An image state above a dielectric film in a pressing field

A film of thickness d = 20 and permittivity 2 lies on a metal, so v = (1/12)/z + (2/9)Σ (−1/3)ⁿ⁻¹/(z + 20n) over n ≥ 1. In atomic units H = −½ d²/dz² + V on the continuum z > 0, with a hard wall at 0 and V = −v + 0.0002z. Enclose E, the third level.

Bounds are rounded outwards (lower ones down, upper ones up), and coefficients so as to raise the parabola. Gaps and percentages come from the printed numbers.

Near 0, v ≈ (1/12)/z + 0.009589, and far out v ≈ 0.25/z − 2.5/z². Since V ≥ −0.25/z, the Coulomb level with two nodes, n = 3, gives E ≥ −0.25²/(2·3²) = −1/288. V is concave in z², so it lies below the parabola −0.001579 + 0.000002971z² that touches at z = 47. Its frequency is ω = √0.000005942, so E ≤ −0.001579 + 5.5ω ≤ 0.011828.

Some values, each from the unrounded v:
z | z·v | V | parabola
1 | 0.0924 | −0.0922 | −0.00158
4 | 0.115 | −0.0279 | −0.00153
10 | 0.145 | −0.0125 | −0.00128
20 | 0.175 | −0.00473 | −3.91e-4
30 | 0.191 | −3.80e-4 | 0.00109
40 | 0.202 | 0.00295 | 0.00317
60 | 0.215 | 0.00841 | 0.00912
100 | 0.228 | 0.0177 | 0.0281
200 | 0.238 | 0.0388 | 0.117

Temple's E ≥ ⟨H⟩ − variance/(ρ − ⟨H⟩) needs a floor ρ under all but three levels. Counting nodes in a staircase below V gives ρ = 0.01285.

Lehmann's and Ritz's bounds from z (1 + (α − 1/12)z)exp(−αz), with a geometric sequence of α chosen afresh in each row. The moments (uncertified) are Ritz's, and the variance is that of the mixture with the highest Temple bound. Gaps are relative to the last ⟨v⟩.
functions | first α | ratio | ⟨z⟩ | ⟨v⟩ | variance | lower | upper | gap/⟨v⟩ | seconds, given the α
3 | 0.089 | 1.2 | 49.0 | 0.00648 | 7.0e-6 | 0.0073 | 0.0094 | 0.31 | 0.03
4 | 0.1 | 1.2 | 47.5 | 0.00628 | 2.1e-6 | 0.00848 | 0.00902 | 0.081 | 0.03
5 | 0.08 | 1.2 | 43.1 | 0.00665 | 9.8e-7 | 0.00857 | 0.00874 | 0.025 | 0.03
7 | 0.1 | 1.2 | 42.2 | 0.00669 | 1.3e-7 | 0.008668 | 0.008694 | 0.0039 | 0.04
10 | 0.08 | 1.2 | 42.3 | 0.00668 | 1.2e-8 | 0.00868897 | 0.00868990 | 1.4e-4 | 0.05
14 | 0.09 | 1.2 | 42.3 | 0.00668 | 7.1e-10 | 0.00868949 | 0.00868966 | 2.5e-5 | 0.06
19 | 0.04 | 1.2 | 42.3 | 0.00668 | 2.0e-11 | 0.0086896309 | 0.0086896356 | 7.0e-7 | 0.06

So 0.0086896309 ≤ E ≤ 0.0086896356. Half of the variance comes from z < 21 with three functions, and from z < 70 with 19. Relative to ⟨v⟩, the earlier lower bound falls short of the best upper one by 182% (Coulomb).

Some low levels:
level | parabola | lower | upper
1 | −0.00284 | −0.0064054 | −0.0064053
2 | 0.006314 | 0.0031233 | 0.0031235
3 | 0.011828 | 0.0086896 | 0.0086897
4 | 0.016226 | 0.0130487 | 0.0130507